6 + 7 unequal charges on the sphere S² with the inverse-cube repulsion 1/r³

13 classical particles lie on the unit sphere in ℝ³: 6 of kind A with charge q = 1 and 7 of kind B with charge q = 2. A pair at chord distance r has the energy qq′ times 1/r³. Enclose the lowest total energy E₀.

Bounds are rounded outwards (lower ones down, upper ones up). Unless stated otherwise, gaps come from the printed bounds.

With t = x·y = 1 − r²/2, two unit charges have f(t) = 1/(2 − 2t)^(3/2). The zonal polynomials of S² are P₁ = t, P₂ = (3t² − 1)/2, P₃ = (5t³ − 3t)/2, P₄ = (35t⁴ − 30t² + 3)/8, … By the addition theorem, Σ_ij z_i z_j P_k(t_ij) ≥ 0 for any weights z.

First take z = q. Then any h = Σ c_k P_k ≤ f with c₁, c₂, … ≥ 0 gives E₀ ≥ [400c₀ − 34h(1)]/2, as Σq = 20 and Σq² = 34. That is the Delsarte–Yudin problem for M = 200/17 ≈ 11.765 equal particles. If their low multipoles vanished, a particle's partners would have Σ t^j = M⟨t^j⟩ − 1, with the uniform average ⟨t^j⟩, that is −1, 2.9216, −1, 1.3529, −1, … The best h of degree m touches f at the nodes t of their Gauss or Radau rule, with weights w, and proves 17 Σ w f. The table uses the unrounded t and w.
m | t (w) | f(t) | lower bound
1 | −0.093 (10.76) | 0.3094 | 56.6
2 | −1 (2.61), 0.197 (8.16) | 0.1250, 0.4911 | 73.6
3 | −0.643 (5.01), 0.385 (5.76) | 0.1679, 0.7332 | 86.06
4 | −1 (0.96), −0.455 (4.86), 0.439 (4.95) | 0.1250, 0.2014, 0.8417 | 89.45

A single h touches f at the same t for all pairs, whatever their charges. Instead give pairs of the kinds a and b their own h_ab = c_ab + Σ G_k[a, b] P_k ≤ f. If the matrices G_k are positive semidefinite, each multipole term T_k = ½ Σ_ij q_i q_j G_k[a_i, a_j] P_k(t_ij) is nonnegative, and E is a constant plus Σ_pairs qq′(f − h_ab) + Σ T_k. A certificate of degree 4, checked in interval arithmetic, is
h_AA = 0.86619 + 1.6351 P₁ + 1.487 P₂ + 0.9782 P₃ + 0.385 P₄
h_AB = 0.79289 + 1.3575 P₁ + 1.1139 P₂ + 0.6267 P₃ + 0.2023 P₄
h_BB = 0.71452 + 1.1271 P₁ + 0.8345 P₂ + 0.4033 P₃ + 0.1063 P₄
The G_k pass an exact positivity test, with determinants 0.00011, 0.00013, 0.0018, 2.1×10⁻⁷. The constant is qq′c_ab for each pair, less ½q² Σ_k G_k[a, a] for each particle:
E₀ ≥ 15 × 0.86619 + 84 × 0.79289 + 84 × 0.71452 − 3 × 4.4853 − 14 × 2.4712 = 91.56259.

Semidefinite programs give the best certificates. The middle columns are the dual optimum's nearest shell with at least 0.05 partners, as t (partners), and are uncertified.
degree | A around A | A around B | B around B | lower bound | seconds
1 | −0.021 (5) | −0.072 (6) | −0.126 (6) | 56.7 | 0.08
2 | 0.297 (3.08) | 0.226 (4.89) | 0.148 (4.36) | 74.0 | 0.1
4 | 0.598 (1.83) | 0.49 (2.77) | 0.358 (2.87) | 91.57 | 0.2
5 | 0.625 (1.21) | 0.503 (2.94) | 0.356 (2.67) | 92.249 | 0.2
6 | 0.614 (1.14) | 0.504 (3.01) | 0.363 (2.54) | 92.272 | 0.3
10 | 0.609 (0.93) | 0.505 (3.14) | 0.371 (2.32) | 92.361 | 0.5
18 | 0.609 (0.94) | 0.505 (3.14) | 0.371 (2.33) | 92.364 | 0.95

The best of 800 numerical descents (point group C3v) has its nearest pairs in these ranges (up to four in a row).
pairs | t (partners) | energy of all such pairs
A around A | 0.65 (1), −0.03 (1), −0.39 (1), −0.55 (2) | 7.859
A around B | 0.56 to 0.51 (2.14), 0.4 (0.86), −0.17 (0.86), −0.27 (0.43) | 51.150
B around B | 0.43 to 0.39 (1.71), 0.25 (0.86), −0.41 (0.86), −0.5 (1.71) | 34.128
So 92.364 ≤ E₀ ≤ 93.137. Relative to the upper bound, the gap is 4.0% with a single h of degree 4, and with matrices 39% at degree 1, 21% at 2, 1.7% at 4, 0.95% at 5, 0.93% at 6, 0.83% at 10 and 0.83% at 18.

From unrounded values, the last gap comes from f − h on AB pairs (30%), f − h on BB pairs (21%), T₅ (10%), T₈ (9%) and other terms, each no larger (30% in all). In the degree-18 certificate, the top eigenvectors of G₁, G₂, …, times the charges, weight a B 1.61, 1.44, 1.23, 0.96, 0.54, −0.47 times as much as an A, against the charge ratio 2.